First stop band for sound in a laminate of three layers

Longitudinal waves cross an infinite laminate of period 1, obeying −(p u′)′ = λ w u with λ = (2πν)². Its layers have thicknesses d = 0.2, 0.7 and 0.1, moduli p = 1, 2 and 10, and densities w = 3, 12 and 1.5. Bound the frequencies ν₁ and ν₂ at the edges of the first gap.

Bounds are rounded outwards (lower ones down, upper ones up). Percentages come from the printed numbers, and those after “at least” are rounded down.

The edges are the two lowest antiperiodic eigenvalues λⱼ = 1/xⱼ, and by Hadamard's theorem the period's transfer matrix has (2 + tr T)/4 = Π(1 − λxⱼ). A layer with r = d/p, m = wd and φ² = λrm multiplies (u, pu′) by [[cos φ, r sin φ/φ], [−λm sin φ/φ, cos φ]]. The running product T is a power series with exact rational coefficients, shown here cut short and rounded:

through layer | r | m | T₁₁ | T₁₂ | T₂₁ | T₂₂
1 | 0.2 | 0.6 | 1 − 0.06λ + 0.0006λ² | 0.2 − 0.004λ | −0.6λ + 0.012λ² | 1 − 0.06λ + 0.0006λ²
2 | 0.35 | 8.4 | 1 − 1.74λ + 0.55605λ² | 0.55 − 0.4905λ | −9λ + 5.514λ² | 1 − 3.21λ + 1.3058λ²
3 | 0.01 | 0.15 | 1 − 1.8308λ + 0.61252λ² | 0.56 − 0.523015λ | −9.15λ + 5.7818λ² | 1 − 3.2933λ + 1.3818λ²

The full, unrounded product has
(2 + tr T)/4 ≈ 1 − 1.281 λ + 0.4985677 λ² − 0.07496148 λ³ + 0.005952390 λ⁴ − 0.0002923338 λ⁵ + …

The xⱼ are the Green's operator's eigenvalues, all positive, and Newton's identities give its traces sₙ = Σ xⱼⁿ:
s₁ = Σr Σm/4 = 0.56×9.15/4 = 1.281
s₂ ≈ 1.281 s₁ − 0.4985677 × 2 ≈ 0.6438256
s₃ ≈ 1.281 s₂ − 0.4985677 s₁ + 0.07496148 × 3 ≈ 0.4109598
s₄ ≈ 1.281 s₃ − 0.4985677 s₂ + 0.07496148 s₁ − 0.005952390 × 4 ≈ 0.2776650
s₅ ≈ 1.281 s₄ − 0.4985677 s₃ + 0.07496148 s₂ − 0.005952390 s₁ + 0.0002923338 × 5 ≈ 0.1928964

Since x₁ ≤ s₁, ν₁ ≥ 0.140 (Lyapunov, Krein). The ratio sₙ/sₙ₋₁ bounds x₁ from below, being a weighted mean of the xⱼ. Likewise the roots of (s₃ − xs₂)(s₅ − xs₄) = (s₄ − xs₃)² are Ritz values, and bound x₁ and x₂ from below. From these s₂ to s₅, x² − 1.02051x + 0.220126 ≈ 0, so x₁ ≥ 0.71083 and x₂ ≥ 0.309. Each leaves less of s₅ for the other: x₁⁵ + x₂⁵ ≤ s₅, with x₂ ≤ x₁, gives x₁ ≤ 0.71745 and x₂ ≤ 0.409. The exact traces confirm all four. Without rounding, in terms of ν = 1/(2π√x), and ending at other traces, against a true gap of about 0.07904 (uncertified, from the roots of 2 + tr T):

last trace | ν₁ | ν₂ | share of the gap proved
1 | ≥ 0.140 | ≥ 0.198 | none
2 | [0.177, 0.225] | ≥ 0.211 | none
3 | [0.184, 0.200] | ≥ 0.218 | 22.8%
4 | [0.1868, 0.1923] | [0.227, 0.444] | 43.9%
5 | [0.18790, 0.18878] | [0.248, 0.287] | 74.9%
6 | [0.188153, 0.188228] | [0.2630, 0.2699] | 94.6%
7 | [0.1881771, 0.1881830] | [0.2665, 0.2677] | 99.1%
8 | [0.1881790, 0.1881796] | [0.26709, 0.26728] | 99.8%
9 | [0.1881792, 0.1881793] | [0.267195, 0.267226] | 99.97%

Nine traces take 16 ms and forbid 0.1881793 < ν < 0.267195, a band 35% as wide as its central frequency. By their upper bounds, the two edges supply at least 55% and 27% of s₁, and 89% and 10% of s₃. The travel time is Σ√(rm) ≈ 0.3464 + 1.715 + 0.03873, so Bragg's condition gives ν ≈ 0.238, inside the gap.